Raising a lower bound a few Pauli strings at a time: one Si=Si bond of disilene

Disilene (H₄Si₂, SMILES [SiH2]=[SiH2], with its heavy atoms numbered from the left). Bond lengths in Å: Si1–Si2 2.20. We keep 4 electrons in 4 localized RHF/6-31G* orbitals, and freeze the other 28. Filled in the mean field: 1 = σ(Si1–Si2), 2 = π(Si1–Si2). Empty: 3 = π*(Si1–Si2), 4 = σ*(Si1–Si2).

Let a_p and b_p remove an up and a down electron from orbital p, and E_pq = a_p†a_q + b_p†b_q. Then H = Σ h_pq E_pq + ½ Σ (pq|rs) (E_pq E_rs − δ_qr E_ps) is defined by these rounded integrals, with h_pq = h_qp and (pq|rs) = (qp|rs) = (rs|pq). Any others are set to zero. That can drop small repulsion integrals. With that and the rounding, this H is only a model of the active space. Energies are in millihartree.
h11 = −1718, h22 = −1220, h33 = −1050, h44 = −978, h13 = 56, h24 = −79
(11|11) = 494, (11|22) = 332, (11|33) = 311, (11|44) = 387, (22|22) = 305, (22|33) = 293, (22|44) = 293, (33|33) = 299, (33|44) = 293, (44|44) = 346
(12|12) = 53, (13|13) = 21, (14|14) = 64, (23|23) = 89, (24|24) = 19, (34|34) = 29
(11|13) = −31, (11|24) = 39, (22|13) = 9, (22|24) = 25, (33|13) = 4, (33|24) = 11, (44|13) = −19, (44|24) = 20
(12|14) = 24, (12|23) = 42, (12|34) = 13, (13|24) = 7, (14|23) = 45, (14|34) = −18, (23|34) = −19

Number the spin orbitals so that c_p = a_p and c_(p+4) = b_p. The Jordan–Wigner transformation gives each a qubit, with c_j = Z_1⋯Z_(j−1)(X_j + iY_j)/2, so that its occupation is (1 − Z_j)/2. Then H is the average of this sum and its image under the exchange of up and down, j ↔ j + 4:
−2833.5 + 510 Z1 + 230 Z2 + 73 Z3 − 112 Z4 + 139.5 Z1Z2 + 145 Z1Z3 + 161.5 Z1Z4 + 123.5 Z1Z5 + 166 Z1Z6 + 155.5 Z1Z7 + 193.5 Z1Z8 + 16.5 Y1Y3 + 16.5 X1X3 + 102 Z2Z3 + 137 Z2Z4 + 76.25 Z2Z6 + 146.5 Z2Z7 + 146.5 Z2Z8 − 15 Y2Y4 − 15 X2X4 + 132 Z3Z4 + 74.75 Z3Z7 + 146.5 Z3Z8 + 86.5 Z4Z8 + 20.5 Y1Z2Y3 + 20.5 X1Z2X3 − 9 Y2Z3Y4 − 9 X2Z3X4 − 7.5 Z1Y2Z3Y4 − 7.5 Z1X2Z3X4 + 15.5 Y1Z2Y3Z5 + 15.5 X1Z2X3Z5 − 19.5 Z1Y6Z7Y8 − 19.5 Z1X6Z7X8 − 19 Y1X2X3Y4 − 16 Y1Y2Y3Y4 + 3 Y1Y2X3X4 + 13.25 Y1Y2Y5Y6 + 26.5 Y1Y2X5X6 + 21 Y1Y2Y6Y7 + 21 Y1Y2X6X7 + 6.5 Y1Y2Y7Y8 + 6.5 Y1Y2X7X8 + 0.5 Y1Z2Y3Z4 − 4.5 Y1Z2Y3Z6 − 2 Y1Z2Y3Z7 + 9.5 Y1Z2Y3Z8 + 3 X1X2Y3Y4 − 16 X1X2X3X4 + 13.25 X1X2X5X6 + 21 X1X2Y6Y7 + 21 X1X2X6X7 + 6.5 X1X2Y7Y8 + 6.5 X1X2X7X8 − 19 X1Y2Y3X4 + 0.5 X1Z2X3Z4 − 4.5 X1Z2X3Z6 − 2 X1Z2X3Z7 + 9.5 X1Z2X3Z8 − 12.5 Y2Z3Y4Z6 − 12.5 X2Z3X4Z6 + 22.25 Y2Y3Y6Y7 + 44.5 Y2Y3X6X7 − 9.5 Y2Y3Y7Y8 − 9.5 Y2Y3X7X8 − 5.5 Y2Z3Y4Z7 − 10 Y2Z3Y4Z8 + 22.25 X2X3X6X7 − 9.5 X2X3Y7Y8 − 9.5 X2X3X7X8 − 5.5 X2Z3X4Z7 − 10 X2Z3X4Z8 + 7.25 Y3Y4Y7Y8 + 14.5 Y3Y4X7X8 + 7.25 X3X4X7X8 + 12 Y1Z2Z3Y4Y5Y6 + 12 X1Z2Z3X4Y5Y6 + 5.25 Y1Z2Y3Y5Z6Y7 + 10.5 Y1Z2Y3X5Z6X7 + 3.5 Y1Z2Y3Y6Z7Y8 + 3.5 Y1Z2Y3X6Z7X8 + 12 Y1Z2Z3Y4X5X6 + 22.5 Y1Z2Z3Y4Y6Y7 + 22.5 Y1Z2Z3Y4X6X7 − 9 Y1Z2Z3Y4Y7Y8 − 9 Y1Z2Z3Y4X7X8 + 12 X1Z2Z3X4X5X6 + 5.25 X1Z2X3X5Z6X7 + 3.5 X1Z2X3Y6Z7Y8 + 3.5 X1Z2X3X6Z7X8 + 22.5 X1Z2Z3X4Y6Y7 + 22.5 X1Z2Z3X4X6X7 − 9 X1Z2Z3X4Y7Y8 − 9 X1Z2Z3X4X7X8 + 4.75 Y2Z3Y4Y6Z7Y8 + 9.5 Y2Z3Y4X6Z7X8 + 4.75 X2Z3X4X6Z7X8 + 16 Y1Z2Z3Y4Y5Z6Z7Y8 + 32 Y1Z2Z3Y4X5Z6Z7X8 + 16 X1Z2Z3X4X5Z6Z7X8

E₀ is the lowest energy of this finite-basis H for N↑ = 2 up and N↓ = 2 down electrons. ⟨H⟩ is linear in the moments, the expectation values of Pauli strings. As H is real, we can take the state to be real. Then strings with an odd number of Y's have moment zero, and so do those that change N↑ by an odd number. We also average the state over the exchange, so that images have the same moment. Minimizing ⟨H⟩ over all values of the moments that meet a chosen set of necessary conditions is a semidefinite program, and gives a lower bound (the moment or sum-of-squares hierarchy, or bootstrap).

The conditions that we impose are:
- Box bounds: every moment is within ±1.
- The square O†O has ⟨O†O⟩ ≥ 0 for every real combination O of the operators in a chosen basis, so that their moment matrix ⟨A†B⟩ is positive semidefinite. The basis can hold 1 and any string that is quadratic in the fermions: a single Z, or X or Y on each of two qubits with Z's between them, times i if it has one Y. The matrix has two blocks: mixed, for those that change N↑ by one, and same-spin, for the others. A moment enters the program when it first appears in H or in a condition, so a larger basis can bring new unknowns. So we test a candidate on the known part of its matrix, leaving out the operators whose products with it are new moments.
- Sum rules: ⟨(2N↑ − 4)P⟩ = ⟨(2N↓ − 4)P⟩ = 0 for every operator P that the basis can hold, where 2N↑ = 4 − Z1 − Z2 − Z3 − Z4 and 2N↓ = 4 − Z5 − Z6 − Z7 − Z8.

This H is small enough to diagonalize, so we do that first. To make a trial state, we take the main kets of the exact lowest state, and optimize and round their amplitudes. This trial state, which we don't normalize, gives an upper bound. Its kets give the qubits in order, with Z = 1 on 0 and Z = −1 on 1.
ψ = 100|11001100⟩ − 26|10101010⟩ − 5|01010101⟩ + 4|01101100⟩ + 4|01011010⟩ + 4|11000110⟩ + 4|10100101⟩ − 3|10011100⟩ + 3|00111100⟩ − 3|11001001⟩ + 3|11000011⟩ + 2|10010110⟩ + 2|01101001⟩ + 2|00110011⟩
Its energy is U ≈ −3887.249, and its correlation energy, counted from its first ket, is 32. By the gap we mean U minus the lower bound, and by a gain or loss a rise or fall of the lower bound. We also use E₀ to judge our progress and decide when to stop.

We start with these operators in the basis:
Block same-spin: 1, Z1, Z2, Z3, Z4, Z5, Z6, Z7, Z8
The bound is then −4744.

At each step we look for single operators or small groups that would rule out the current minimizer, and shortlist them, mainly by cheap estimates that use ψ. We try each candidate by solving again, and keep the one that raises the bound most per operator. Those that we show or work through are picked afterwards: the winner, and a sample that favours large gains and violations. Choices are made before rounding, and ties or very near ties are broken arbitrarily. Gains, losses and computed bounds follow from the rounded gaps, so a very small gain or loss shows as zero. Moments, matrix entries, weights and other diagnostics are each rounded from unrounded values, so they can disagree in the last digits, or show as zero when small. Numbers are computed in floating point unless they are called proved. Proved bounds are rounded outwards, and the windows between them come from the printed numbers, as do percentages. By the minimizer we mean the optimal moments, taken near their analytic centre if they aren't unique.

In tables, O combines the new operators, and perhaps some already in the basis, so that its square has a negative average at the minimizer.

Step 1. The gap is 857. We try 23 candidates, and show 9.
The off-diagonal moments that lower the minimizer's energy most, relative to ψ, are ⟨Y1Z2Z3Y4X5Z6Z7X8⟩ = −1 (−0.10 in ψ; coefficient 32 in ⟨H⟩, counting every term with this moment) and ⟨Y1Y2X5X6⟩ = −1 (0.00 in ψ; coefficient 26.5 in ⟨H⟩).
add | O | ⟨O†O⟩ | in ψ | gain
Y1Z2Y3 | Y1Z2Y3 + Z2 + 1 | −3.0 | 1.3 | 87
Y1Z2Y3, X1Z2X3, Y2Z3Y4 | Y2Z3Y4 − Z5 − 0.7 Y1Z2Y3 − 0.7 X1Z2X3 − 1 | −9.4 | 2.7 | 174
X1Z2X3 | X1Z2X3 + Z2 + 1 | −3.0 | 1.3 | 87
iY2Z3X4 | Z2 − 0.7 iY2Z3X4 + 0.7 | −0.82 | 0.84 | 18
Y5Z6Y7 | Z1 + Y5Z6Y7 + 1 | −3.0 | 1.0 | 87
X5Z6X7 | Z1 + X5Z6X7 + 1 | −3.0 | 1.0 | 87
iX5Z6Y7 | Z5 − 0.7 iX5Z6Y7 + 0.7 | −0.82 | 0.49 | 39
iX6Z7Y8 | Z6 + 0.7 iX6Z7Y8 + 0.7 | −0.82 | 0.84 | 18
iY1Z2Z3Z4X5, Y1Z2Z3Z4Z5Z6Y7, X1Z2Z3Z4X5 | iY1Z2Z3Z4X5 − Y1Z2Z3Z4Z5Z6Y7 − X1Z2Z3Z4X5 | −3.0 | 1.0 | 35
We keep Y1Z2Y3.

The dual solution is a certificate: it writes ⟨H⟩ as the bound plus nonnegative terms, such as weighted squares. A term's slack is its value in ψ, so the slacks add up to the gap and show where the bound, or ψ, falls short. In a tight certificate, an operator's square can therefore have a large weight only if the operator nearly annihilates ψ. A certificate's split into squares isn't unique, so squares that we quote in different places can come from different splits.

Step 2. The gap is 770. We try 20 candidates, and show 7.
Terms with most slack, taking at most one from each block: 32(1 + ⟨Y1Z2Z3Y4X5Z6Z7X8⟩) has 29; 27(1 + ⟨Y1Y2X5X6⟩) has 27.
(a) The minimizer has ⟨Z1Y2Z3Y4⟩ = −1 (0.05 in ψ; coefficient −7.5 in ⟨H⟩), ⟨Z1Y6Z7Y8⟩ = 1 (0.06 in ψ; coefficient −19.5 in ⟨H⟩) and ⟨Z1Z5⟩ = 1. For O = Z1 + Y2Z3Y4 − Z5,
⟨O†O⟩ = 3 + 2⟨Z1Y2Z3Y4⟩ − 2⟨Z1Z5⟩ − 2⟨Z1Y6Z7Y8⟩ = 3.00 − 2.00 − 2.00 − 2.00 = −3.00, against 1.0 in ψ.
Adding Y2Z3Y4 would constrain ⟨Y1X2X3Y4⟩, ⟨Y2Z3Y4⟩, ⟨Z1Y6Z7Y8⟩, ⟨Y2Z3Y4Z7⟩ and 4 more, whose box-bound terms have slack 18 + 10 + 8 + 5 + 10 = 51. It gains 42.
(b) The minimizer has ⟨Z1X2Z3X4⟩ = −1 (0.05 in ψ; coefficient −7.5 in ⟨H⟩) and ⟨Z1X6Z7X8⟩ = 1 (0.06 in ψ; coefficient −19.5 in ⟨H⟩). For O = Z1 − Z5 − X6Z7X8,
⟨O†O⟩ = 3 − 2⟨Z1Z5⟩ − 2⟨Z1X6Z7X8⟩ + 2⟨Z1X2Z3X4⟩ = 3.00 − 2.00 − 2.00 − 2.00 = −3.00, against 1.0 in ψ.
Adding X6Z7X8 would constrain ⟨X2Z3X4⟩, ⟨Z1X6Z7X8⟩, ⟨X2Z3X4Z7⟩, ⟨Z1X2Z3X4⟩ and 4 more, whose box-bound terms have slack 10 + 8 + 5 + 4 + 10 = 37. It gains 41.
Gains from other candidates: iY1Z2X3 → 1; iX2Z3Y4 → 17; X5Z6X7 → 41; Y6Z7Y8 → 41; Y2Z3Z4Y5, X4X5 and iX4Y5 → 19.
We keep Y2Z3Y4.

Step 3. The gap is 728. We try 19 candidates, and show 9.
(a) The minimizer has ⟨X1Z2X3Z5⟩ = −1 (0.07 in ψ; coefficient 15.5 in ⟨H⟩), ⟨X1Z2X3Z6⟩ = 1 (0.08 in ψ; coefficient −4.5 in ⟨H⟩) and ⟨Z1Z2⟩ = 1.00. For O = X1Z2X3 + Z5 − Z6,
⟨O†O⟩ = 3 + 2⟨X1Z2X3Z5⟩ − 2⟨X1Z2X3Z6⟩ − 2⟨Z1Z2⟩ = 3.00 − 2.00 − 2.00 − 2.00 = −3.00, against 1.3 in ψ.
Adding X1Z2X3 would constrain ⟨X1Z2X3Z5⟩, ⟨X1X3⟩, ⟨X1Z2X3Z4⟩, ⟨X1Z2X3Z6⟩ and 4 more, whose box-bound terms have slack 12 + 9 + 9 + 8 + 16 = 54. It gains 45.
(b) The minimizer has ⟨Y1Y2X5X6⟩ = −1 (0.00 in ψ; coefficient 26.5 in ⟨H⟩) and ⟨Z1⟩ = −1.00. For O = iY1Z2Z3Z4Z5X6 − 0.7 X1Z2Z3Z4Z5X6 + 0.7 iX2Z3Z4Y5,
⟨O†O⟩ = 1.98 + 1.4⟨Z1⟩ + 1.4⟨Y1Y2X5X6⟩ = 1.98 − 1.40 − 1.40 = −0.82, against 0.60 in ψ.
Adding iY1Z2Z3Z4Z5X6, X1Z2Z3Z4Z5X6 and iX2Z3Z4Y5 would constrain ⟨Y1Y2X5X6⟩, whose box-bound term has slack 27. They gain 23.
Gains from other candidates: X2Z3X4 → 21; iX2Z3Y4 → 18; X5Z6X7 → 44; iY6Z7X8 and Y6Z7Y8 → 10; Y1Z2Z3Z4Y5, iX1Z2Z3Z4Y5 and X2Z3Z4Z5X6 → 23; X1Z2Z3Z4X5, iX1Z2Z3Z4Y5 and Y2Z3Z4Z5Y6 → 23; iX1Z2Z3Z4Z5Y6, iY2Z3Z4X5 and Y2Z3Z4Y5 → 23.
We keep X1Z2X3. To see why X1Z2X3 and Y1Z2Y3 go together, note that X1Z2X3|11001100⟩ = Y1Z2Y3|11001100⟩. So this ket of ψ is annihilated by X1Z2X3 − Y1Z2Y3. Its square averages to 0.27 in ψ, against 1.0 for X1Z2X3 alone. The new certificate has X1Z2X3 in the square of X1Z2X3 + 0.89 Z1 − 0.68 Y1Z2Y3 + 0.63 Z2 + 1.17 + …, with weight 13, and its cross terms with X1Z2X3 supply 16 of the coefficient 16.5 of ⟨X1X3⟩ in ⟨H⟩.

Step 4. The gap is 683. We try 18 candidates, and show 7.
Gains from some candidates: iY1Z2X3 → 24; iX1Z2Y3 → 24; X2Z3X4 → 22; iY6Z7X8 and Y6Z7Y8 → 14; X6Z7X8 → 22; iY1Z2Z3Z4Z5X6, X1Z2Z3Z4Z5X6 and iX2Z3Z4Y5 → 24; iX1Z2Z3Z4Z5Y6, iY2Z3Z4X5 and Y2Z3Z4Y5 → 24.
A larger group can help where its members can't. So when progress is slow, we may also add many of a block's operators at once, and repeatedly drop those that the certificate needs least. Of the groups along the way that are small enough for one step (never over 14) and keep over 15% of the gain that the pruning starts with, we take the one that gains most per operator. Blocks that lack fewer than four operators are left out. A dash means that the operators added gain too little to be worth pruning, or that pruning left no such group. In blocks same-spin and mixed the pruning starts from only 40 of the missing operators.
block | missing operators | gain from all | group left by pruning | its gain | per operator
same-spin | 45 | 674 | Y1Y2, iY1Z2Z3X4, Y1Z2Z3Y4, X1X2, X1Z2Z3X4, Y3Y4, X3X4, Y5Y6, X5X6, X5Z6Z7X8, Y6Y7, X6X7 | 406 | 34
mixed | 64 | 581 | iY1Z2Z3Z4X5, Y1Z2Z3Z4Y5, Y1Z2Z3Z4Z5Z6Y7, iX1Z2Z3Z4Z5Z6Y7, iY2Z3Z4Z5X6, X2Z3Z4Z5X6, iX2Z3Z4Z5Y6, X2Z3Z4Z5Z6Z7X8, iX2Z3Z4Z5Z6Z7Y8, iY3Z4X5, Y3Z4Y5, iY3Z4Z5Z6X7, Y3Z4Z5Z6Y7 | 276 | 21
We keep Y1Y2, iY1Z2Z3X4, Y1Z2Z3Y4, X1X2, X1Z2Z3X4, Y3Y4, X3X4, Y5Y6, X5X6, X5Z6Z7X8, Y6Y7 and X6X7.

Step 5. The gap is 276.6. We try 30 candidates, and show 11.
Terms with most slack: the square of Y1Y2 + 0.88 X1X2 − 0.83 iY1Z2Z3X4 + 0.71 X5Z6Z7X8 + … with weight 25 has 39; 45(1 + ⟨Y2Y3X6X7⟩) has 23; 15(1 + ⟨Y3Y4X7X8⟩) has 15.
Off the diagonal, the energy is lowered most by ⟨Y2Y3X6X7⟩ = −1 (−0.48 in ψ; coefficient 44.5 in ⟨H⟩), ⟨Z1X6Z7X8⟩ = 1 (0.06 in ψ; coefficient −19.5 in ⟨H⟩), ⟨Y1X2X3Y4⟩ = 1.00 (0.04 in ψ; coefficient −19 in ⟨H⟩) and ⟨Y1Y2Y3Y4⟩ = 0.99 (0.03 in ψ; coefficient −16 in ⟨H⟩).
The minimizer has ⟨Y1Y2Y3Y4⟩ = 0.99 (0.03 in ψ; coefficient −16 in ⟨H⟩), ⟨X2X3X6X7⟩ = −1 (−0.48 in ψ; coefficient 22.25 in ⟨H⟩), ⟨X1Y2Y3X4⟩ = 0.83 (0.04 in ψ; coefficient −19 in ⟨H⟩), ⟨Y1Z2Z3Y4X6X7⟩ = 0.02, ⟨X1Z2Z3X4X6X7⟩ = −0.16 and ⟨Y1Z2Z3Y4X5Z6Z7X8⟩ = −0.11. For O = X2X3 + 0.9 X6X7 + 0.6 Y1Z2Z3Y4 + 0.6 X5Z6Z7X8,
⟨O†O⟩ = 2.53 + 1.8⟨X2X3X6X7⟩ − 1.2⟨Y1Y2Y3Y4⟩ + 1.2⟨X1Z2Z3X4X6X7⟩ + 1.08⟨Y1Z2Z3Y4X6X7⟩ − 1.08⟨X1Y2Y3X4⟩ + 0.72⟨Y1Z2Z3Y4X5Z6Z7X8⟩ = 2.53 (diagonal) − 4.13 (cross terms) = −1.60, against 1.4 in ψ.
Adding X2X3 would constrain ⟨Y2Y3X6X7⟩ and ⟨X2X3X6X7⟩, whose box-bound terms have slack 23 + 12 = 35. It gains 59.1.
Other candidates:
add | O | ⟨O†O⟩ | in ψ | gain
iX1Y2 | Y1Y2 + 0.7 iX1Y2 − 0.7 Y3Y4 | −0.77 | 0.56 | 28.8
iX1Z2Y3 | Y1Z2Y3 + 0.7 iX1Z2Y3 − 0.7 Y2Z3Y4 | −0.78 | 0.55 | 32.9
Y2Y3 | Y2Y3 + 0.9 X6X7 + 0.6 Y1Z2Z3Y4 + 0.6 X5Z6Z7X8 | −1.6 | 1.4 | 59.6
X2Z3X4 | X2Z3X4 − Z5 − 0.7 Y2Z3Y4 − 0.6 | −2.0 | 0.44 | 17.2
iY5Z6X7, X5Z6X7 | X5Z6X7 + 0.7 Y1Z2Y3 − 0.7 iY5Z6X7 | −0.79 | 0.60 | 23.0
Y5Z6Z7Y8 | Y3Y4 + X3X4 − Y5Z6Z7Y8 | −2.8 | 1.3 | 41.0
X5Z6X7 | Y1Z2Y3 + X5Z6X7 + 0.9 Z1 − 0.9 Z6 | −0.66 | 2.1 | 6.9
Y7Y8 | Y1Y2 + X3X4 + Y7Y8 | −2.9 | 2.8 | 23.9
X7X8 | Y3Y4 + Y5Y6 + X7X8 | −2.9 | 2.8 | 23.3
X3Z4Z5Z6X7, iY4Z5Z6Z7X8, Y4Z5Z6Z7Y8 | Y4Z5Z6Z7Y8 − 0.7 X3Z4Z5Z6X7 − 0.7 iY4Z5Z6Z7X8 | −0.79 | 0.60 | 10.9
We keep Y2Y3.

Step 6. The gap is 217.0. We try 29 candidates, and show 8.
(a) The minimizer has ⟨Y1Z2Y3Y5Z6Y7⟩ = −1 (0.00 in ψ; coefficient 5.25 in ⟨H⟩), ⟨Y1Z2Y3Y6Z7Y8⟩ = −1 (−0.04 in ψ; coefficient 3.5 in ⟨H⟩) and ⟨Y1X2X3Y4⟩ = −0.08. For O = Y5Z6Y7 + 0.7 Y1Z2Y3 + 0.7 Y2Z3Y4,
⟨O†O⟩ = 1.98 + 1.4⟨Y1Z2Y3Y5Z6Y7⟩ + 1.4⟨Y1Z2Y3Y6Z7Y8⟩ + 0.98⟨Y1X2X3Y4⟩ = 1.98 − 1.40 − 1.40 − 0.08 = −0.90, against 2.0 in ψ.
Adding Y5Z6Y7 would bring in the new moments ⟨Y1Z2Z3Y4Y5Z6Y7⟩, ⟨Y1Z2Y3Y7Y8⟩ and ⟨Y1Z2Y3X7X8⟩, and constrain ⟨Y1Z2Y3X5Z6X7⟩, ⟨Y1Z2Y3Y5Z6Y7⟩ and ⟨Y1Z2Y3Y6Z7Y8⟩, whose box-bound terms have slack 11 + 5 + 3 = 19. It gains 13.0.
(b) The minimizer has ⟨Y1Z2Z3Y4Y7Y8⟩ = 1 (0.01 in ψ; coefficient −9 in ⟨H⟩), ⟨Y1Z2Z3Y4X7X8⟩ = 1 (0.01 in ψ; coefficient −9 in ⟨H⟩) and ⟨Z3Z4⟩ = 0.85. For O = Y3Y4 + X3X4 − Y5Z6Z7Y8,
⟨O†O⟩ = 3 − 2⟨Z3Z4⟩ − 2⟨Y1Z2Z3Y4Y7Y8⟩ − 2⟨Y1Z2Z3Y4X7X8⟩ = 3.00 − 1.70 − 2.00 − 2.00 = −2.70, against 1.3 in ψ.
Adding Y5Z6Z7Y8 would bring in the new moments ⟨Y1Z2Z3Y4Y5Z6Y7⟩, ⟨Y1Z2Z3Y4X5Z6X7⟩ and ⟨Y1Z2Z3Y4Y6Z7Y8⟩, and constrain ⟨Y1Z2Z3Y4Y5Z6Z7Y8⟩, ⟨Y1Z2Z3Y4Y7Y8⟩ and ⟨Y1Z2Z3Y4X7X8⟩, whose box-bound terms have slack 14 + 9 + 9 = 32. It gains 36.3.
Gains from other candidates: iX3Y4 → 8.2; iX5Z6Z7Y8 → 3.6; iY6X7 → 35.5; iX6Y7 → 35.9; X6Z7X8 → 20.0; X3Z4Z5Z6Z7X8, iX3Z4Z5Z6Z7Y8 and iY4Z5Z6X7 → 11.0.
We keep Y5Z6Z7Y8.

Step 7. The gap is 180.7. We try 30 candidates, and show 8.
Off the diagonal, the energy is lowered most by ⟨Y2Y3X6X7⟩ = −0.93 (−0.48 in ψ; coefficient 44.5 in ⟨H⟩), ⟨Z1X6Z7X8⟩ = 1 (0.06 in ψ; coefficient −19.5 in ⟨H⟩), ⟨Y3Y4X7X8⟩ = −1 (0.00 in ψ; coefficient 14.5 in ⟨H⟩) and ⟨X2Z3X4Z6⟩ = 1 (0.06 in ψ; coefficient −12.5 in ⟨H⟩).
add | O | ⟨O†O⟩ | in ψ | gain
iX1Y2 | Y1Y2 + 0.9 iX1Y2 − 0.5 Y5Y6 | −0.25 | 0.28 | 2.0
iX1Z2Y3, Y5Z6Y7, Y6Z7Y8 | Y1Z2Y3 + 0.9 Y5Z6Y7 + 0.9 Y6Z7Y8 + 0.8 Y2Z3Y4 + 0.4 iX1Z2Y3 | −4.2 | 2.6 | 31.9
iX2Y3 | Y2Y3 + 0.7 iX2Y3 + 0.7 Y6Y7 | −0.78 | 0.10 | 37.3
X2Z3X4 | X2Z3X4 − Z6 + 0.6 Z1 − 0.6 Y2Z3Y4 | −1.6 | 0.63 | 13.9
iY6X7 | Y6Y7 + 0.7 Y2Y3 − 0.7 iY6X7 | −0.78 | 0.10 | 41.0
iX6Y7 | Y6Y7 + 0.7 Y2Y3 + 0.7 iX6Y7 | −0.78 | 0.10 | 40.9
X6Z7X8 | X6Z7X8 + 0.6 Y1Z2Y3 − 0.6 Z2 + 0.6 Y2Z3Y4 | −1.7 | 1.9 | 19.2
X3Z4Z5Z6Z7X8, iX3Z4Z5Z6Z7Y8, iY4Z5Z6X7 | iX3Z4Z5Z6Z7Y8 + 0.7 X3Z4Z5Z6Z7X8 + 0.7 iY4Z5Z6X7 | −0.78 | 0.60 | 10.9
We keep iY6X7. Note that iY6X7|11001100⟩ = X6X7|11001100⟩. So this ket of ψ is annihilated by iY6X7 − X6X7. Its square averages to 0.27 in ψ, against 1.0 for iY6X7 alone. The new certificate has iY6X7 in the square of iY6X7 − 0.84 X6X7 − 0.7 Y2Y3 − 0.25 X5X6 + …, with weight 36, and its cross terms with iY6X7 supply 19 of the coefficient 20.5 of ⟨X1Z2X3⟩ in ⟨H⟩.

Step 8. The gap is 139.7. We try 30 candidates, and show 8.
Terms with most slack: 15(1 + ⟨Y3Y4X7X8⟩) has 15; 22(1 + ⟨X2X3X6X7⟩) has 12; the square of X6X7 − 0.86 iY6X7 + 0.65 Y2Y3 − 0.56 Y3Y4 + … with weight 24 has 12.
add | O | ⟨O†O⟩ | in ψ | gain
iX1Z2Y3 | Y1Z2Y3 + 0.9 iX1Z2Y3 − 0.6 Z6 + 0.5 Z5 | −0.35 | 0.11 | 7.2
X2X3 | X6X7 + 0.8 X2X3 − 0.6 iY6X7 | −0.55 | 0.19 | 11.7
X2Z3X4 | X2Z3X4 + 0.9 Z1 − 0.9 Z5 − 0.7 Z6 | −1.9 | 1.4 | 13.5
X5Z6X7 | X5Z6X7 + 0.7 Y1Z2Y3 + 0.7 Y2Z3Y4 | −0.86 | 2.0 | 12.4
X6Z7X8 | X6Z7X8 + 0.6 Y1Z2Y3 + 0.6 Y2Z3Y4 + 0.6 Z4 | −1.7 | 1.9 | 23.0
Y7Y8 | Y7Y8 + 0.9 Y3Y4 + 0.9 X3X4 | −2.1 | 1.2 | 17.1
X7X8 | X7X8 + 0.9 Y3Y4 + 0.9 X3X4 | −2.1 | 1.2 | 16.1
iY3Z4Z5Z6Z7X8, Y3Z4Z5Z6Z7Y8, iX4Z5Z6Y7 | iY3Z4Z5Z6Z7X8 − 0.7 Y3Z4Z5Z6Z7Y8 + 0.7 iX4Z5Z6Y7 | −0.79 | 0.60 | 11.2
We keep X6Z7X8.

Step 9. The gap is 116.7. We try 30 candidates, and show 12.
(a) The minimizer has ⟨X1Z2Z3X4Y7Y8⟩ = 0.53 (0.01 in ψ; coefficient −9 in ⟨H⟩), ⟨Z4⟩ = 0.98, ⟨Z3Z4⟩ = 0.71 and ⟨X1Z2Z3X4X7X8⟩ = 0.19. For O = X5Z6Z7X8 + 0.8 iX5Z6Z7Y8 − 0.7 Y3Y4 − 0.6 X3X4,
⟨O†O⟩ = 2.49 − 1.6⟨Z4⟩ − 1.4⟨X1Z2Z3X4Y7Y8⟩ − 1.2⟨X1Z2Z3X4X7X8⟩ − 0.84⟨Z3Z4⟩ = 2.49 − 1.57 − 0.74 − 0.23 − 0.60 = −0.65, against 0.17 in ψ.
Adding iX5Z6Z7Y8 would bring in the new moment ⟨X1Z2Z3Y4Y5Z6Z7X8⟩. It gains 10.6.
(b) The minimizer has ⟨Y3Y4X7X8⟩ = −1 (0.00 in ψ; coefficient 14.5 in ⟨H⟩). For O = iY3Z4Z5Z6Z7X8 − 0.7 Y3Z4Z5Z6Z7Y8 + 0.7 iX4Z5Z6Y7,
⟨O†O⟩ = 1.98 − 1.4⟨Z4⟩ + 1.4⟨Y3Y4X7X8⟩ = 1.98 − 1.37 − 1.40 = −0.79, against 0.60 in ψ.
Adding iY3Z4Z5Z6Z7X8, Y3Z4Z5Z6Z7Y8 and iX4Z5Z6Y7 would constrain ⟨Y3Y4X7X8⟩, whose box-bound term has slack 15. They gain 11.2.
Gains from other candidates: iY1X2 → 0.6; iX1Z2Y3, Y5Z6Y7 and Y6Z7Y8 → 29.6; iY2Z3X4 → 5.1; X2X3 → 12.6; iX5Y6 → 2.6; X5Z6X7 → 13.5; iX6Z7Y8 → 9.2; Y7Y8 → 17.6; Y7Y8 and X7X8 → 33.6; X7X8 → 16.1.
We keep Y7Y8.

Step 10. The gap is 99.1. We try 29 candidates, and show 10.
Off the diagonal, the energy is lowered most by ⟨X1X2X5X6⟩ = −0.93 (0.00 in ψ; coefficient 13.25 in ⟨H⟩), ⟨Y1Y2Y5Y6⟩ = −0.91 (0.00 in ψ; coefficient 13.25 in ⟨H⟩) and ⟨X2X3X6X7⟩ = −1 (−0.48 in ψ; coefficient 22.25 in ⟨H⟩).
add | O | ⟨O†O⟩ | in ψ | gain
iY1X2 | X1X2 − 0.7 iY1X2 + 0.7 X5X6 | −0.69 | 0.60 | 0.4
X2X3 | X6X7 + 0.8 X2X3 − 0.6 iY6X7 | −0.58 | 0.19 | 14.3
iX2Y3 | Y2Y3 − 0.9 iY1Z2Z3X4 + 0.9 Y1Z2Z3Y4 + 0.9 iX2Y3 + 0.6 Y6Y7 | −0.23 | 0.060 | 1.1
Y5Z6Y7 | Y5Z6Y7 + 0.9 Y2Z3Y4 + 0.8 X1Z2X3 + 0.7 X6Z7X8 | −2.2 | 3.1 | 14.0
Y5Z6Y7, iY6Z7X8, Y6Z7Y8 | Y6Z7Y8 + 0.9 X1Z2X3 + 0.9 Y2Z3Y4 + 0.8 Y5Z6Y7 − 0.5 iY6Z7X8 | −4.0 | 2.6 | 27.4
iY6Z7X8 | X6Z7X8 − 0.7 iY6Z7X8 + 0.6 Y2Z3Y4 + 0.5 X1Z2X3 | −0.43 | 0.90 | 5.0
iY6Z7X8, Y6Z7Y8 | Y6Z7Y8 + 0.6 X1Z2X3 + 0.6 Y2Z3Y4 − 0.6 iY6Z7X8 | −1.5 | 0.91 | 17.6
X7X8 | X3X4 + X7X8 + 0.9 Y3Y4 | −1.9 | 1.3 | 16.0
iX7Y8 | Y7Y8 + 0.7 X3X4 − 0.7 iX7Y8 | −0.27 | 0.77 | 2.8
Y1Z2Z3Z4Y5, iX1Z2Z3Z4Y5, X3Z4Z5Z6X7 | Y1Z2Z3Z4Y5 + 0.7 iX1Z2Z3Z4Y5 − 0.7 X3Z4Z5Z6X7 | −0.78 | 0.60 | 8.0
We keep X7X8. Note that X7X8|11001100⟩ = −Y7Y8|11001100⟩. So this ket of ψ is annihilated by X7X8 + Y7Y8. Its square averages to 0.28 in ψ, against 1.0 for X7X8 alone. The new certificate has X7X8 in the square of iY1Z2Z3X4 + 0.58 X7X8 + 0.56 Y7Y8 + 0.54 X3X4 + …, with weight 11, and its cross terms with X7X8 supply all of the coefficient 7.25 of ⟨X3X4X7X8⟩ in ⟨H⟩.

Step 11. The gap is 83.1. We try 30 candidates, and show 8.
Terms with most slack: the square of Z6 − 0.76 X6Z7X8 + 0.72 Z1 + 1.54 + … with weight 10 has 16; 22(1 + ⟨X2X3X6X7⟩) has 12; 11(1 + ⟨Y1Z2Y3X5Z6X7⟩) has 11.
add | O | ⟨O†O⟩ | in ψ | gain
iX1Y2 | Y1Y2 + 0.7 iX1Y2 + 0.7 Y5Y6 | −0.62 | 0.60 | 2.4
X2X3 | X6X7 + 0.8 X2X3 − 0.6 iY6X7 | −0.56 | 0.19 | 13.8
iY5X6 | X5X6 + 0.7 X1X2 − 0.7 iY5X6 | −0.66 | 0.60 | 0.7
Y5Z6Y7 | Y5Z6Y7 + 0.8 X1Z2X3 + 0.8 Y2Z3Y4 + 0.8 X6Z7X8 | −2.4 | 3.1 | 14.9
X5Z6X7 | X5Z6X7 + 0.7 Y1Z2Y3 + 0.7 Y2Z3Y4 | −0.82 | 2.0 | 12.8
iY6Z7X8, Y6Z7Y8 | Y6Z7Y8 + 0.6 Y1Z2Y3 + 0.6 Y2Z3Y4 − 0.6 iY6Z7X8 | −1.5 | 0.88 | 17.9
iX6Z7Y8 | X6Z7X8 + 0.8 iX6Z7Y8 + 0.6 Y2Z3Y4 | −0.45 | 0.42 | 9.2
Y1Z2Z3Z4Y5, iX1Z2Z3Z4Y5, X3Z4Z5Z6X7 | Y1Z2Z3Z4Y5 + 0.7 iX1Z2Z3Z4Y5 − 0.7 X3Z4Z5Z6X7 | −0.78 | 0.60 | 7.9
We keep Y5Z6Y7.

Step 12. The gap is 68.2. We try 30 candidates, and show 6.
Off the diagonal, the energy is lowered most by ⟨X2X3X6X7⟩ = −1 (−0.48 in ψ; coefficient 22.25 in ⟨H⟩), ⟨Y1Y2Y5Y6⟩ = −0.86 (0.00 in ψ; coefficient 13.25 in ⟨H⟩) and ⟨X1X2X5X6⟩ = −0.77 (0.00 in ψ; coefficient 13.25 in ⟨H⟩).
add | O | ⟨O†O⟩ | in ψ | gain
iY1Z2X3 | X1Z2X3 − 0.8 iY1Z2X3 + 0.6 Y5Z6Y7 | −0.54 | 0.42 | 12.1
X2X3 | X6X7 + 0.8 X2X3 − 0.6 iY6X7 | −0.60 | 0.19 | 13.7
iX2Z3Y4 | Y2Z3Y4 + 0.8 iX2Z3Y4 + 0.7 X6Z7X8 | −0.23 | 0.74 | 3.7
iY3X4 | Y3Y4 − 0.8 iY3X4 + 0.7 X5X6 − 0.5 Y1Y2 | −0.66 | 0.75 | 1.4
X5Z6X7 | X5Z6X7 + 0.7 X1Z2X3 + 0.7 Y2Z3Y4 | −0.88 | 2.0 | 4.8
Y1Z2Z3Z4Y5, iX1Z2Z3Z4Y5, iY3Z4Z5Z6X7 | iX1Z2Z3Z4Y5 + 0.7 Y1Z2Z3Z4Y5 + 0.7 iY3Z4Z5Z6X7 | −0.79 | 0.60 | 4.2
We keep X2X3.

Step 13. The gap is 54.5. We try 29 candidates, and show 11.
(a) The minimizer has ⟨X2Z3X4X6Z7X8⟩ = −1 (0.00 in ψ; coefficient 4.75 in ⟨H⟩), ⟨Y1Z2Y3X5Z6X7⟩ = −0.93 (0.00 in ψ; coefficient 10.5 in ⟨H⟩), ⟨Y1Y2X3X4⟩ = −0.32, ⟨X1Y2Y3X4⟩ = 0.04, ⟨Y1Z2Y3X6Z7X8⟩ = −0.35 and ⟨X1Z2X3X6Z7X8⟩ = −0.27. For O = X2Z3X4 + 0.9 X6Z7X8 + 0.8 X1Z2X3 + 0.7 Y5Z6Y7,
⟨O†O⟩ = 2.94 + 1.8⟨X2Z3X4X6Z7X8⟩ + 1.6⟨X1Y2Y3X4⟩ + 1.4⟨Y1Z2Y3X6Z7X8⟩ + 1.44⟨X1Z2X3X6Z7X8⟩ − 1.26⟨Y1Y2X3X4⟩ + 1.12⟨Y1Z2Y3X5Z6X7⟩ = 2.94 (diagonal) − 3.25 (cross terms) = −0.31, against 3.0 in ψ.
Adding X2Z3X4 gains 1.1.
(b) The minimizer has ⟨Y2Z3Y4Y6Z7Y8⟩ = −1 (0.00 in ψ; coefficient 4.75 in ⟨H⟩), ⟨X1Z2X3Y6Z7Y8⟩ = −1 (−0.04 in ψ; coefficient 3.5 in ⟨H⟩) and ⟨X1X2Y3Y4⟩ = −0.06. For O = Y6Z7Y8 + 0.7 X1Z2X3 + 0.7 Y2Z3Y4,
⟨O†O⟩ = 1.98 + 1.4⟨X1Z2X3Y6Z7Y8⟩ + 1.4⟨Y2Z3Y4Y6Z7Y8⟩ − 0.98⟨X1X2Y3Y4⟩ = 1.98 − 1.40 − 1.40 + 0.06 = −0.76, against 2.0 in ψ.
Adding Y6Z7Y8 gains 3.6.
Gains from other candidates: iY1Z2X3 → 11.7; iY2Z3X4 → 5.8; iY5X6 → 0.8; iY5Z6X7, X5Z6X7 and iX5Z6Y7 → 20.4; X5Z6X7 → 6.0; iX5Z6Z7Y8 → 0.2; iY6Z7X8 → 3.5; iX6Z7Y8 → 6.9; X1Z2Z3Z4Z5Z6X7, iY3Z4X5 and Y3Z4Y5 → 4.3.
We keep iY1Z2X3. Note that iY1Z2X3|11001100⟩ = X1Z2X3|11001100⟩. So this ket of ψ is annihilated by iY1Z2X3 − X1Z2X3. Its square averages to 0.027 in ψ, against 1.0 for iY1Z2X3 alone. The new certificate has iY1Z2X3 in the square of iY1Z2X3 − 0.8 X1Z2X3 + 0.38 Z6 − 0.45 + …, with weight 26.

Steps 14 to 20, showing only what we keep:
step | gap | add | O | ⟨O†O⟩ | in ψ | gain
14 | 42.8 | X5Z6X7 | X1Z2X3 − 0.7 iY1Z2X3 + 0.7 X5Z6X7 | −0.80 | 0.60 | 6.5
15 | 36.3 | iY2Z3X4 | Y2Z3Y4 − 0.8 iY2Z3X4 + 0.5 Y5Z6Y7 + 0.4 X6Z7X8 | −0.50 | 0.47 | 7.2
16 | 29.12 | X2Z3X4 | X2Z3X4 + X6Z7X8 + 0.6 Y1Z2Y3 + 0.6 Y5Z6Y7 | −1.1 | 2.8 | 5.87
17 | 23.25 | Y6Z7Y8 | Y2Z3Y4 − 0.7 iY2Z3X4 + 0.7 Y6Z7Y8 | −0.80 | 0.60 | 4.37
18 | 18.88 | iY2X3 | Y2Y3 − 0.9 iY1Z2Z3X4 + 0.9 Y1Z2Z3Y4 − 0.8 iY2X3 + 0.7 Y6Y7 | −0.12 | 0.068 | 2.21
19 | 16.67 | iX1Z2Y3 | Y1Z2Y3 + 0.9 iX1Z2Y3 + 0.5 Y5Z6Y7 | −0.22 | 0.29 | 1.29
20 | 15.38 | iX2Z3Y4 | X2Z3X4 + 0.9 iX2Z3Y4 + 0.4 X6Z7X8 | −0.19 | 0.19 | 1.10

Step 21. The gap is 14.28. We try 17 candidates, and show 7.
Terms with most slack: the square of iY1Z2Z3X4 − 0.55 Y1Z2Z3Y4 − 0.53 X1Z2Z3X4 − 0.52 X2X3 + … with weight 36 has 4.3.
Off the diagonal, the energy is lowered most by ⟨Y1Y2Y5Y6⟩ = −1.00 (0.00 in ψ; coefficient 13.25 in ⟨H⟩), ⟨X1X2X5X6⟩ = −1.00 (0.00 in ψ; coefficient 13.25 in ⟨H⟩) and ⟨Y3Y4Y7Y8⟩ = −1.00 (0.00 in ψ; coefficient 7.25 in ⟨H⟩).
Gains from some candidates: iX1Y2 → 0.46; iX2Y3 → 0.50; iY3X4 → 0.31; iX5Y6 → 0.46; iY7X8 → 0.27; Y1Z2Z3Z4Z5Y6, iX1Z2Z3Z4Z5Y6 and X2Z3Z4X5 → 0.01; iY3Z4Z5Z6X7, Y4Z5Z6Z7Y8 and iX4Z5Z6Z7Y8 → 0.01.
We again add many operators at once and prune them. In block mixed the pruning starts from only 40 of the missing operators.
block | missing operators | gain from all | group left by pruning | its gain | per operator
same-spin | 17 | 5.57 | iY5X6, iX5Y6 | 3.31 | 1.66
mixed | 64 | 11.47 | iY2Z3Z4Z5X6, X2Z3Z4Z5X6, iX2Z3Z4Z5Y6, iY3Z4Z5Z6X7 | 3.16 | 0.79
We keep iY5X6 and iX5Y6.

Step 22. The gap is 10.97. We try 17 candidates, and show 4.
Gains from some candidates: iX2Y3 → 0.42; iY7X8 → 0.16; iX7Y8 → 0.15; Y3Z4Z5Z6Z7Y8, iY4Z5Z6X7 and X4Z5Z6X7 → 0.00.
We again add many operators at once and prune them. In block mixed the pruning starts from only 40 of the missing operators.
block | missing operators | gain from all | group left by pruning | its gain | per operator
same-spin | 15 | 2.26 | iY7X8, iX7Y8 | 1.19 | 0.60
mixed | 64 | 8.36 | iY2Z3Z4Z5X6, X2Z3Z4Z5X6, iX2Z3Z4Z5Y6, iY3Z4Z5Z6X7 | 2.24 | 0.56
We keep iY7X8 and iX7Y8.

Step 23, showing only what we keep:
step | gap | add | O | ⟨O†O⟩ | in ψ | gain
23 | 9.78 | iX5Z6Z7Y8, iX6Y7 | X5Z6Z7X8 + iX5Z6Z7Y8 + 0.9 iY6X7 + 0.9 iX6Y7 + 0.2 X1Z2Z3X4 | −0.060 | 0.028 | 0.91

Step 24. The gap is 8.87. We try 8 candidates, and show 6.
Terms with most slack: the square of iX2Z3Y4 + 0.98 X2Z3X4 + 0.97 Y2Z3Y4 − 2.11 + … with weight 8.4 has 2.9.
Off the diagonal, the energy is lowered most by ⟨Y1Z2Z3Y4X5Z6Z7X8⟩ = −0.17 (−0.10 in ψ; coefficient 32 in ⟨H⟩), ⟨X1X2X5X6⟩ = −0.17 (0.00 in ψ; coefficient 13.25 in ⟨H⟩) and ⟨Y1Y2Y5Y6⟩ = −0.17 (0.00 in ψ; coefficient 13.25 in ⟨H⟩).
Gains from some candidates: iY1X2 → 0.00; iY1X2 and iY3X4 → 0.01; iX1Y2 → 0.00; iX1Z2Z3Y4 → 0.13; iX3Y4 → 0.00; iY5Z6Z7X8 → 0.16.
We again add many operators at once and prune them. In block mixed the pruning starts from only 40 of the missing operators.
block | missing operators | gain from all | group left by pruning | its gain | per operator
same-spin | 11 | 0.16 | – | – | –
mixed | 64 | 6.81 | iY2Z3Z4Z5X6, Y2Z3Z4Z5Y6, iX2Z3Z4Z5Y6, Y3Z4Z5Z6Y7 | 1.70 | 0.43
We keep iY2Z3Z4Z5X6, Y2Z3Z4Z5Y6, iX2Z3Z4Z5Y6 and Y3Z4Z5Z6Y7.

Steps 25 to 29, showing only what we keep:
step | gap | add | O | ⟨O†O⟩ | in ψ | gain
25 | 7.17 | iY5Z6Z7X8 | iY5Z6Z7X8 − Y5Z6Z7Y8 − 0.9 X5Z6Z7X8 − 0.9 iX5Z6Z7Y8 − 0.3 Y1Z2Z3Y4 − 0.2 iY2X3 | −0.0082 | 0.020 | 0.40
26 | 6.77 | X2Z3Z4Z5X6 | X2Z3Z4Z5X6 − 0.9 Y2Z3Z4Z5Y6 − 0.9 Y3Z4Z5Z6Y7 − 0.8 iY2Z3Z4Z5X6 − 0.8 iX2Z3Z4Z5Y6 | −0.17 | 0.014 | 0.41
27 | 6.36 | iY1Z2Z3Z4X5, X1Z2Z3Z4X5, iX1Z2Z3Z4Y5 | X1Z2Z3Z4X5 − 0.5 iY1Z2Z3Z4X5 − 0.5 iX1Z2Z3Z4Y5 − 0.1 Y3Z4Z5Z6Y7 | −0.018 | 0.029 | 0.61
28 | 5.75 | iY4Z5Z6Z7X8 | X1Z2Z3Z4X5 − 0.5 iY1Z2Z3Z4X5 − 0.5 iX1Z2Z3Z4Y5 − 0.2 iY4Z5Z6Z7X8 | −0.021 | 0.018 | 1.05
29 | 4.70 | Y1Z2Z3Z4Y5 | iY1Z2Z3Z4X5 + Y1Z2Z3Z4Y5 − X1Z2Z3Z4X5 + 0.93 iX1Z2Z3Z4Y5 + 0.3 iY4Z5Z6Z7X8 | −0.032 | 0.018 | 0.32

At steps 23 and 27 we also tried adding many operators at once and pruning them, but got no better small group. With 48 operators added, the bound is −3891.63 and the gap is 4.38. We stop here to keep the program small.

Gains from completing one block: same-spin → 0.53; mixed → 2.45.
Putting every allowed operator into the basis would leave a gap of 1.529.

To see which of the first 18 choices still matter, we take each out of the final basis in turn:
operators | gain when added | loss if removed now
Y1Z2Y3 | 87 | 5.50
Y2Z3Y4 | 42 | 6.26
X1Z2X3 | 45 | 5.50
Y1Y2, iY1Z2Z3X4, Y1Z2Z3Y4, X1X2, X1Z2Z3X4, Y3Y4, X3X4, Y5Y6, X5X6, X5Z6Z7X8, Y6Y7, X6X7 | 406 | 346
Y2Y3 | 59.6 | 12.97
Y5Z6Z7Y8 | 36.3 | 14.40
iY6X7 | 41.0 | 0.14
X6Z7X8 | 23.0 | 0.41
Y7Y8 | 17.6 | 8.40
X7X8 | 16.0 | 8.39
Y5Z6Y7 | 14.9 | 5.01
X2X3 | 13.7 | 12.99
iY1Z2X3 | 11.7 | 1.36
X5Z6X7 | 6.5 | 5.01
iY2Z3X4 | 7.2 | 2.26
X2Z3X4 | 5.87 | 2.22
Y6Z7Y8 | 4.37 | 4.54
iY2X3 | 2.21 | 0.70

The sum-of-squares certificate for the conditions that we chose, rounded to rational numbers and verified in exact arithmetic, proves E₀ ≥ −3891.63. These are some of its main squares:
weight | operator | slack
44 | iX5Z6Z7Y8 + 0.89 Y5Z6Z7Y8 + 0.79 X5Z6Z7X8 − 0.63 iY5Z6Z7X8 + … | 0.59
25 | iY5Z6Z7X8 − 0.67 X5Z6Z7X8 + 0.54 iY6X7 + 0.45 iX6Y7 + … | 0.15
22 | iY2Z3X4 − 0.97 Y2Z3Y4 − 0.94 X2Z3X4 − 0.92 iX2Z3Y4 + … | 0.93
22 | X6X7 + 0.72 iX6Y7 + 0.58 Y5Y6 + 0.54 iX5Y6 + … | 0.73
16 | X1Z2Z3Z4X5 − 0.88 iY1Z2Z3Z4X5 − 0.66 iX1Z2Z3Z4Y5 − 0.52 Y1Z2Z3Z4Y5 + … | 0.30
11 | X5X6 + 0.98 Y5Y6 − 0.77 iY5X6 + 0.75 iX5Y6 + … | 0.35
Note that iX5Z6Z7Y8|11001100⟩ = −Y5Z6Z7Y8|11001100⟩. So this ket of ψ is annihilated by iX5Z6Z7Y8 + Y5Z6Z7Y8. Its square averages to 0.027 in ψ, against 1.0 for iX5Z6Z7Y8 alone.

With the trial state, we have proved −3891.63 ≤ E₀ ≤ −3887.24, a window of 4.39, or 14% of ψ's correlation energy. Our earlier diagonalization gave E₀ ≈ −3887.79, so the lower bound is off by 3.84 and the upper by 0.55.